Spin conditions in density-matrix bounds: tricarbon monoxide (CCCO) with C1–C2 at 1.5 Å, (6e, 6o)

The model geometry is linear, with these bond lengths in Å: C1–C2 1.28; C2–C3 1.30; C3–O 1.15. From there C1–C2 is set to 1.5 Å, the pieces moving rigidly. H is the Coulomb Hamiltonian of 6 electrons in the 6 natural orbitals of a CASSCF/cc-pVDZ solution, averaged equally over ³B₁ and ¹A₁, with 10 inner orbitals (7 a₁, 2 b₁, 1 b₂) kept full. This finite model is defined by its integrals in double precision, and its lower bounds say nothing about the continuum.

Orbitals (C2v labels; main atomic weights):
1 (a₁): σ(C1–C2); C1 2s 36%, C2 2p 30%, C2 2s 18%
2 (b₂): π(C1–C2); C2 2p 51%, C1 2p 41%
3 (a₁): σ on C1; C1 2s 48%, C1 2p 46%
4 (b₁): C1 2pπ
5 (b₂): π*(C1–C2); C1 2p 59%, C2 2p 32%
6 (a₁): σ*(C1–C2); C1 2p 38%, C2 2s 33%

The determinant Φ with occupations |221100⟩ and unpaired spins up lies at −188.1821 hartree. E is H's lowest triplet eigenvalue, in millihartree (mEh) from there, and −E will be called the correlation energy. How much does each way of imposing the spin tighten the lower bound, and can the bounds order the triplet and the singlet of this H?

Energy bounds are rounded outwards (lower ones down, upper ones up), unless marked ≈. The gaps and percentages that follow come from the printed numbers.

⟨H⟩ is linear in the one- and two-electron density matrices (the moments), so its minimum under conditions that every state obeys is a lower bound, here certified in interval arithmetic. The minimizing moments are called the optimum. With annihilators a, occupations n = a†a and their total N, ⟨B†B⟩ ≥ 0 for any linear combination B of monomials aa (D), a†a† (Q) or a†a (G). For aaa (T1) or a†aa (T2), the three-electron terms cancel in ⟨B†B + BB†⟩ ≥ 0. T2′ is ⟨B†B + CC†⟩ ≥ 0, where C is of type a†aa and B adds single annihilators to it.

Full CI (51 ³B₁ functions) gives a state Ψ with the leading weights |221100⟩ 0.844, |211110⟩ 0.066, |201120⟩ 0.061, |111111⟩ 0.0097, |112110⟩ 0.0056, |021102⟩ 0.0035 and occupations 1.969, 1.789, 1.003, 1.000, 0.211, 0.028. Ψ proves E ≤ −90.715 and is numerically exact, so a lower bound's gap to that is its own slack. The lowest singlet (¹A₁, led by |222000⟩ 0.901, |202020⟩ 0.049) is at most −176.018, the lowest quintet (⁵B₁, led by |211110⟩ 0.984, |011112⟩ 0.0050) is at most −7.5 and the lowest septet (⁷B₁, led by |111111⟩ 1.00) is at most 652.9.

With only ⟨X(N − 6)⟩ = 0, for X = 1 or a†a, every spin is admitted, so the singlet caps the bound at −176.018. ⟨X(S_z − 1)⟩ = 0 admits every S ≥ 1. ⟨S²⟩ = 2 on spin-averaged moments admits mixtures, such as 2/3 singlet and 1/3 quintet (2/3×0 + 1/3×6 = 2). Those trial states give 2/3×(−176.018) + 1/3×(−7.5) ≈ −119.8, which is below E and caps that bound. One can also fix ⟨S²⟩ together with any S_z of the triplet. In the top component, S_z = 1, which is Ψ's and has 4 ↑ and 2 ↓ electrons, ⟨S₋S₊⟩ = 2 − 1×2 = 0, so ⟨XS₊⟩ = 0 as well.

Lower bounds on E, with gaps over the correlation energy:
imposed | moments | DQG | DQG+T1 | DQG+T1+T2′ | seconds | ⟨S²⟩ at DQG
no spin | 135 | −190.4 (110%) | −180.8 (99.3%) | −176.5 (95%) | 0.07/0.1/0.5 | 0.13
S², averaged | 135 | −151.2 (67%) | −131.9 (45%) | −123.1 (36%) | 0.07/0.1/0.4 | 2.00
S_z = 1 alone | 314 | −98.28 (8.3%) | −92.85 (2.4%) | −91.003 (0.32%) | 0.2/0.3/1.6 | 2.01
S², S_z = 0 | 314 | −150.8 (66%) | −130.8 (44%) | −123.1 (36%) | 0.2/0.3/1.3 | 2.00
S², S_z = 1, S₊ | 314 | −98.08 (8.1%) | −92.627 (2.1%) | −90.931 (0.24%) | 0.2/0.3/1.6 | 2.00

The top component closes 88% of the averaged DQG gap. In a true triplet, the projection theorem gives that component's n↑, n↓ = n/2 ± 1/2 ⟨s·S⟩ for an orbital with occupation n and spin s. At the DQG optima (uncertified):
orbital | n↑, n↓ in Ψ | top component | averaged n | averaged ⟨s·S⟩ | implied n↑, n↓
1 | 0.988, 0.981 | 0.986, 0.977 | 1.959 | −0.007 | 0.976, 0.983
2 | 0.905, 0.885 | 0.903, 0.809 | 1.574 | 0.458 | 1.016, 0.558
3 | 0.978, 0.025 | 0.972, 0.106 | 1.587 | 0.534 | 1.061, 0.527
4 | 0.982, 0.018 | 0.969, 0.018 | 0.435 | 0.591 | 0.513, −0.078
5 | 0.129, 0.081 | 0.147, 0.077 | 0.400 | 0.436 | 0.418, −0.018
6 | 0.017, 0.011 | 0.023, 0.013 | 0.044 | −0.012 | 0.016, 0.028
No triplet has n₂↑ = 1.016, n₃↑ = 1.061, n₄↓ = −0.078 or n₅↓ = −0.018.

With S_z = 1 alone, the DQG optimum breaks ⟨XS₊⟩ = 0 for X = a†₃↓a₃↑.
term of XS₊ | Ψ | that optimum
a†₁↑a†₃↓a₃↑a₁↓ | 0.000 | 0.000
a†₂↑a†₃↓a₃↑a₂↓ | −0.019 | −0.016
n₃↓ − n₃↑n₃↓ | 0.017 | 0.026
a†₃↓a†₄↑a₄↓a₃↑ | 0.015 | 0.016
a†₃↓a†₅↑a₅↓a₃↑ | −0.014 | −0.014
a†₃↓a†₆↑a₆↓a₃↑ | 0.001 | 0.000
sum | 0.000 | 0.012

Even in the top component, the DQG optimum violates T1, for example on orbitals 1 [σ(C1–C2)], 5 [π*(C1–C2)] and 6 [σ*(C1–C2)]. For B = a₆↑a₅↑a₁↓ (braces are anticommutators), {B†, B} = n₁↓n₅↑n₆↑ + (1−n₁↓)(1−n₅↑)(1−n₆↑) = 1 − n₁↓ − n₅↑ − n₆↑ + n₁↓n₅↑ + n₁↓n₆↑ + n₅↑n₆↑ has the mean 0.002 in Ψ, but −0.003 in that optimum. Alone, this inequality gives E ≥ −98.00, closing 1.1% of the gap.

There too, the DQG optimum violates T2, for example on orbitals 4 [C1 2pπ] and 6 [σ*(C1–C2)]. For B = a†₆↓a₄↓a₄↑, {B†, B} = n₄↑n₄↓(1−n₆↓) + (1−n₄↑)(1−n₄↓)n₆↓ = n₆↓ + n₄↑n₄↓ − n₄↑n₆↓ − n₄↓n₆↓ has the rounded mean 0.0000 in Ψ, but −0.0018 in that optimum. Alone, this inequality gives E ≥ −98.04, closing 0.5% of the gap.

With averaged moments, the DQG optimum violates T1, for example on orbitals 2 [π(C1–C2)], 4 [C1 2pπ] and 5 [π*(C1–C2)]. Take B₁ = a₅↑a₄↑a₂↓ and B₂ = a₅↑a₄↓a₂↑.
rounded mean of | averaged Ψ | DQG
{B₁†, B₁} = n₂↓n₄↑n₅↑ + (1−n₂↓)(1−n₄↑)(1−n₅↑) = 1 − n₂↓ − n₄↑ − n₅↑ + n₂↓n₄↑ + n₂↓n₅↑ + n₄↑n₅↑ | 0.023 | 0.047
{B₂†, B₂} = n₂↑n₄↓n₅↑ + (1−n₂↑)(1−n₄↓)(1−n₅↑) | 0.035 | 0.022
{B₁†, B₂} = [n₅↑ + (1−n₅↑)]a†₂↓a†₄↑a₄↓a₂↑ = a†₂↓a†₄↑a₄↓a₂↑ | −0.015 | 0.070
In the last column the cross term's size exceeds the Cauchy–Schwarz limit √(0.047×0.022) = 0.032. For B = B₁ − B₂, ⟨B†B + BB†⟩ = 0.047 + 0.022 − 2×0.070 = −0.071, against 0.088 in the averaged Ψ.

The singlet is bounded with averaged moments and ⟨S²⟩ = 0. With the top component's bounds and the two trial energies, that encloses its height above the triplet.
conditions | singlet ≥ | at least | at most
DQG | −187.10 | −187.10 − (−90.715) = −96.385 | −176.018 − (−98.08) = −77.938
DQG+T1 | −179.59 | −179.59 − (−90.715) = −88.875 | −176.018 − (−92.627) = −83.391
DQG+T1+T2′ | −176.362 | −176.362 − (−90.715) = −85.647 | −176.018 − (−90.931) = −85.087
DQG proves that the singlet is the lower of the two in these orbitals, and the last rung pins the splitting to a width of 0.560, or 0.66% of the trial energies' difference.